Which solvable potential comes closest to a potential that changes its power?

In the continuum in three dimensions, H = −∇² + V(r) (ħ = 1, mass ½), with V(r) = 30r²/√(1 + r²). With n radial nodes, bound the levels (n = 0, ℓ = 1), (n = 1, ℓ = 0), (n = 0, ℓ = 2) and (n = 2, ℓ = 0) by pointwise comparison with solvable potentials. Errors, in brackets, are relative to the kinetic energy.

Bounds are rounded outwards (lower ones down, upper ones up). Errors and the gap come from the printed numbers.

Let U be V plus the centrifugal term. If U − W ≥ c everywhere, min–max puts each level above c plus W's level, and U − W ≤ c puts it below. Each c is proved in interval arithmetic, for rounded parameters. Only some of the forms tried are listed. On each side the last is the best, leaving aside any that barely improves on a simpler one. Errors are measured from the middle of the node count's interval.

For n = 0, ℓ = 1, U = 30r²/√(1 + r²) + 2/r², and a validated node count gives 23.9297 < E < 23.9298, with a kinetic energy near 10.6.
- The Coulomb form, W = s(s − 1)/r² − b/r, has the level −b²/(2n + 2s)². With s = 2 and b = 12.1: W = 2/r² − 12.1/r and U − W ≥ 29.23, tightest at r ≈ 0.66. Adding −(12.1/4)² ≈ −9.15 gives E ≥ 20.0 (37%).
- The Pöschl–Teller form, W = α²s(s − 1)/sinh²(αr) − α²b(b + 1) sech²(αr), has the level −α²(b − s − 2n)² if b > s + 2n. With α = 0.65, s = 1.98 and b = 11.7: W = 0.819819/sinh²(0.65r) − 62.779275 sech²(0.65r) and U − W ≥ 63.7797, tightest at r ≈ 0.94. Adding −(0.65·9.72)² ≈ −39.9171 gives E ≥ 23.862 (0.64%).
- From below, the search found no gain from moving s away from 2 in the Coulomb form.
- The oscillator form, W = s(s − 1)/r² + b²r², has the level b(4n + 2s + 1). With s = 2 and b = 4.44: W = 2/r² + 19.7136r² and U − W ≤ 2.412, tightest at r ≈ 0.75. Adding 4.44·5 ≈ 22.200 gives E ≤ 24.62 (6.5%).
- The trigonometric Rosen–Morse form, W = s(s − 1)α²/sin²(αr) − bα cot(αr), has the level −b²/(2n + 2s)² + α²(n + s)² inside a wall at π/α. With α = 1.5, s = 2.7 and b = 13.5: W = 10.3275/sin²(1.5r) − 20.25 cot(1.5r) and U − W ≤ 14.276, tightest at r ≈ 0.45 and 0.98. Adding 4.05² − (13.5/5.4)² ≈ 10.153 gives E ≤ 24.43 (4.7%).
- From above, the search found no gain from moving s away from 2 in the oscillator form.
The gap is 5.4%. This is how far the two best curves lie from U:
r | 0.29 | 0.48 | 0.71 | 0.98 | 1.3
probability inside r | 2% | 15% | 50% | 85% | 98%
Pöschl–Teller, below | 0.224 | 0.022 | 0.032 | 0.003 | 0.431
trigonometric Rosen–Morse, above | 2.649 | 0.029 | 0.257 | 0.001 | 2.217

For n = 1, ℓ = 0, U = 30r²/√(1 + r²), and a validated node count gives 31.570 < E < 31.571, with a kinetic energy near 13.3.
- Pöschl–Teller, with α = 0.63, s = 0.99 and b = 12.5: W = −0.00392931/sinh²(0.63r) − 66.976875 sech²(0.63r) and U − W ≥ 67.295, tightest at r ≈ 1.1. Adding −(0.63·9.51)² ≈ −35.896 gives E ≥ 31.39 (1.4%).
- Trigonometric Rosen–Morse, with α = 1.6, s = 1.71 and b = 9.8: W = 3.108096/sin²(1.6r) − 15.68 cot(1.6r) and U − W ≤ 18.43, tightest at r ≈ 0.26 and 1.2. Adding 4.336² − (9.8/5.42)² ≈ 15.53 gives E ≤ 34.0 (18%).
- Oscillator, with s = 1 and b = 4.12: W = 16.9744r² and U − W ≤ 4.32, tightest at r ≈ 0.92. Adding 4.12·7 ≈ 28.84 gives E ≤ 33.2 (12%).

For n = 0, ℓ = 2, U = 30r²/√(1 + r²) + 6/r², and a validated node count gives 32.3671 < E < 32.3672, with a kinetic energy near 13.9.
- Coulomb, with s = 3 and b = 21.4: W = 6/r² − 21.4/r and U − W ≥ 41.68, tightest at r ≈ 0.84. Adding −(21.4/6)² ≈ −12.72 gives E ≥ 28.9 (25%).
- Pöschl–Teller, with α = 0.58, s = 2.96 and b = 14.1: W = 1.95165824/sinh²(0.58r) − 71.622924 sech²(0.58r) and U − W ≥ 74.0465, tightest at r ≈ 0.56. Adding −(0.58·11.14)² ≈ −41.7471 gives E ≥ 32.299 (0.49%).
- Oscillator, with s = 3 and b = 4.11: W = 6/r² + 16.8921r² and U − W ≤ 4.391, tightest at r ≈ 0.93. Adding 4.11·7 ≈ 28.770 gives E ≤ 33.17 (5.8%).
- Trigonometric Rosen–Morse, with α = 1.2, s = 3.89 and b = 22.1: W = 16.188624/sin²(1.2r) − 26.52 cot(1.2r) and U − W ≤ 18.932, tightest at r ≈ 0.60 and 1.1. Adding 4.668² − (22.1/7.78)² ≈ 13.721 gives E ≤ 32.66 (2.1%).

For n = 2, ℓ = 0, U = 30r²/√(1 + r²), and a validated node count gives 45.832 < E < 45.833, with a kinetic energy near 18.4.
- Pöschl–Teller, with α = 0.54, s = 0.98 and b = 16.3: W = −0.00571536/sinh²(0.54r) − 82.228284 sech²(0.54r) and U − W ≥ 82.808, tightest at r ≈ 1.5. Adding −(0.54·11.32)² ≈ −37.366 gives E ≥ 45.44 (2.1%).
- Trigonometric Rosen–Morse, with α = 1.3, s = 1.9 and b = 13.8: W = 2.8899/sin²(1.3r) − 17.94 cot(1.3r) and U − W ≤ 27, tightest at r ≈ 0.26 and 1.5. Adding 5.07² − (13.8/7.8)² ≈ 22.57 gives E ≤ 49.6 (20%).
- Oscillator, with s = 1 and b = 3.64: W = 13.2496r² and U − W ≤ 8.59, tightest at r ≈ 1.2. Adding 3.64·11 ≈ 40.04 gives E ≤ 48.7 (16%).

By these comparisons, the step from (n = 0, ℓ = 1) up to (n = 1, ℓ = 0) is between 6.9 and 9.4, which proves their order.